Bottom of the lowest band, from local energies, in a body-centred tetragonal lattice with space group I4/mcm

A particle in the infinite continuum has H = −∇² + V, where

V = −0.5 C₁ + 0.3 C₂
C₁ = cos x cos y
C₂ = sin 2x sin y cos z − sin x sin 2y cos z

The coordinates are the phases bᵢ·r of the conventional cell's reciprocal basis, so ∇² = ∂x² + ∂y² + 0.75∂z², with energies in units of ħ²b₁²/2m. Reciprocal vectors G = (h, j, l) have integer entries with h + j + l even, and |G|² = h² + j² + 0.75l². Bound the least energy E₀, which is measured from V's mean.

Bounds are rounded outwards (lower ones down, upper ones up). Percentages come from the printed numbers.

Term by term V ≥ −(0.5×1 + 0.3×2) = −1.1, and subdividing the cell proves V ≥ v = −0.501. To improve on E₀ ≥ −0.501, write H = (∇ + ∇S)†·(∇ + ∇S) + ε, with S real and periodic. Here ε = V + ∇²S − |∇S|² is the local energy of exp(−S). The first term is nonnegative and annihilates exp(−S), so min ε ≤ E₀ ≤ max ε (Barta).

Build S from C₁ and C₂. Each symmetrized wave C below has −∇²C = tC, so its coefficient in ∇Cᵢ·∇Cⱼ is that in CᵢCⱼ times (tᵢ + tⱼ − t)/2.

wave | t | size at most
C₁ | 2 | 1
C₂ | 5.75 | 2
C₃ = cos 2z | 3 | 1
C₄ = cos 2x + cos 2y | 4 | 2
C₅ = cos x cos y cos 2z | 5 | 1
C₆ = cos 2x cos 2z + cos 2y cos 2z | 7 | 2
C₇ = cos 2x cos 2y | 8 | 1
C₈ = cos 3x cos y + cos x cos 3y | 10 | 2
C₉ = cos 3x cos y cos 2z + cos x cos 3y cos 2z | 13 | 2
C₁₀ = sin 3x sin 2y cos z − sin 2x sin 3y cos z | 13.75 | 2
C₁₁ = cos 4x + cos 4y | 16 | 2
C₁₂ = cos 3x cos 3y | 18 | 1
C₁₃ = cos 4x cos 2z + cos 4y cos 2z | 19 | 2
C₁₄ = cos 4x cos 2y + cos 2x cos 4y | 20 | 2
C₁₅ = cos 3x cos 3y cos 2z | 21 | 1
C₁₆ = cos 4x cos 2y cos 2z + cos 2x cos 4y cos 2z | 23 | 2

C₁² = 1/4 + (1/4) C₄ + (1/4) C₇, so |∇C₁|² = 1/2 − (1/2) C₇
C₁C₂ = −(1/4) C₂ + (1/4) C₁₀, so ∇C₁·∇C₂ = −(1/4) C₂ − (3/4) C₁₀
C₂² = 1/4 − (1/4) C₁ + (1/4) C₃ − (1/8) C₄ − (1/4) C₅ − (1/8) C₆ + (1/4) C₈ + (1/4) C₉ − (1/8) C₁₁ − (1/4) C₁₂ − (1/8) C₁₃ + (1/8) C₁₄ − (1/4) C₁₅ + (1/8) C₁₆, so |∇C₂|² = 23/16 − (19/16) C₁ + (17/16) C₃ − (15/32) C₄ − (13/16) C₅ − (9/32) C₆ + (3/16) C₈ − (3/16) C₉ + (9/32) C₁₁ + (13/16) C₁₂ + (15/32) C₁₃ − (17/32) C₁₄ + (19/16) C₁₅ − (23/32) C₁₆

For S = s₁C₁ + s₂C₂, ε has mean −0.5 s₁² − 1.4375 s₂², and its terms include C₁ times −0.5 − 2 s₁ + 1.1875 s₂² and C₂ times 0.3 − 5.75 s₂ + 0.5 s₁s₂.

The coefficients −0.25 and 6/115 would make ∇²S cancel V. Tuned for a term-by-term estimate, S = −0.25 C₁ + 0.051 C₂ gives
ε = −0.0349889375 + 0.0030886875 C₁ + 0.000375 C₂ − 0.0027635625 C₃ + 0.00121921875 C₄ + 0.0021133125 C₅ + 0.00073153125 C₆ + 0.03125 C₇ − 0.0004876875 C₈ + 0.0004876875 C₉ − 0.019125 C₁₀ − 0.00073153125 C₁₁ − 0.0021133125 C₁₂ − 0.00121921875 C₁₃ + 0.00138178125 C₁₄ − 0.0030886875 C₁₅ + 0.00186946875 C₁₆.
The waves add up to at most 0.09968 in size, so E₀ ≥ −0.1347.

Tuned for the true minimum, S = −0.23 C₁ + 0.047 C₂ gives
ε = −0.0296254375 − 0.0373768125 C₁ + 0.024345 C₂ − 0.0023470625 C₃ + 0.00103546875 C₄ + 0.0017948125 C₅ + 0.00062128125 C₆ + 0.02645 C₇ − 0.0004141875 C₈ + 0.0004141875 C₉ − 0.016215 C₁₀ − 0.00062128125 C₁₁ − 0.0017948125 C₁₂ − 0.00103546875 C₁₃ + 0.00117353125 C₁₄ − 0.0026231875 C₁₅ + 0.00158771875 C₁₆.
At (0, π/2, 0), ε ≈ −0.0617, and subdivision proves −0.0663 ≤ ε ≤ 0.054 everywhere.

Since min ε is concave in S, it can be maximized numerically, and then proved by subdivision. The listed waves join S in order of their terms' sizes in the last ε above. The shortfall is measured from the upper end of −0.0343285 ≤ E₀ ≤ −0.0343284, which Ritz's method and a Schur complement give in 667 fully symmetric functions (the ground state is positive, so it has that symmetry).

waves in S | rounded coefficients of C₁, C₂ | E₀ ≥ | relative shortfall | time
C₁ and C₂ | −0.23, 0.047 | −0.0654 | 91% | 0.2 s
+ C₇, C₁₀ | −0.24, 0.050 | −0.0441 | 28% | 1.8 s
+ C₃, C₁₅, C₁₆ | −0.25, 0.050 | −0.0393 | 14% | 0.5 s
+ C₄, C₅, C₁₂, C₁₃, C₁₄ | −0.25, 0.051 | −0.0365 | 6.3% | 0.6 s
+ C₆, C₈, C₉, C₁₁ | −0.25, 0.051 | −0.0355 | 3.4% | 0.8 s
+ 16 more from the previous row's ε | −0.25, 0.051 | −0.034372 | 0.13% | 1.2 s

Add one wave to C₁ and C₂ and optimize again, for six of the 14 others. C₃ with a rounded coefficient of −0.00099 gives E₀ ≥ −0.0628 (removing 8.4% of the shortfall), C₇ with 0.0033 gives −0.0558 (31%), C₁₀ with −0.00021 gives −0.0643 (3.5%), C₁₄ with 0.00038 gives −0.0635 (6.1%), C₁₅ with 0.00017 gives −0.0635 (6.1%) and C₁₆ with 0.00017 gives −0.0643 (3.5%).

Second-order perturbation theory gives −0.5²×(1/4)/2 − 0.3²×(1/4)/5.75 ≈ −0.03516, which is provably too low, by about 2.4% of |E₀|.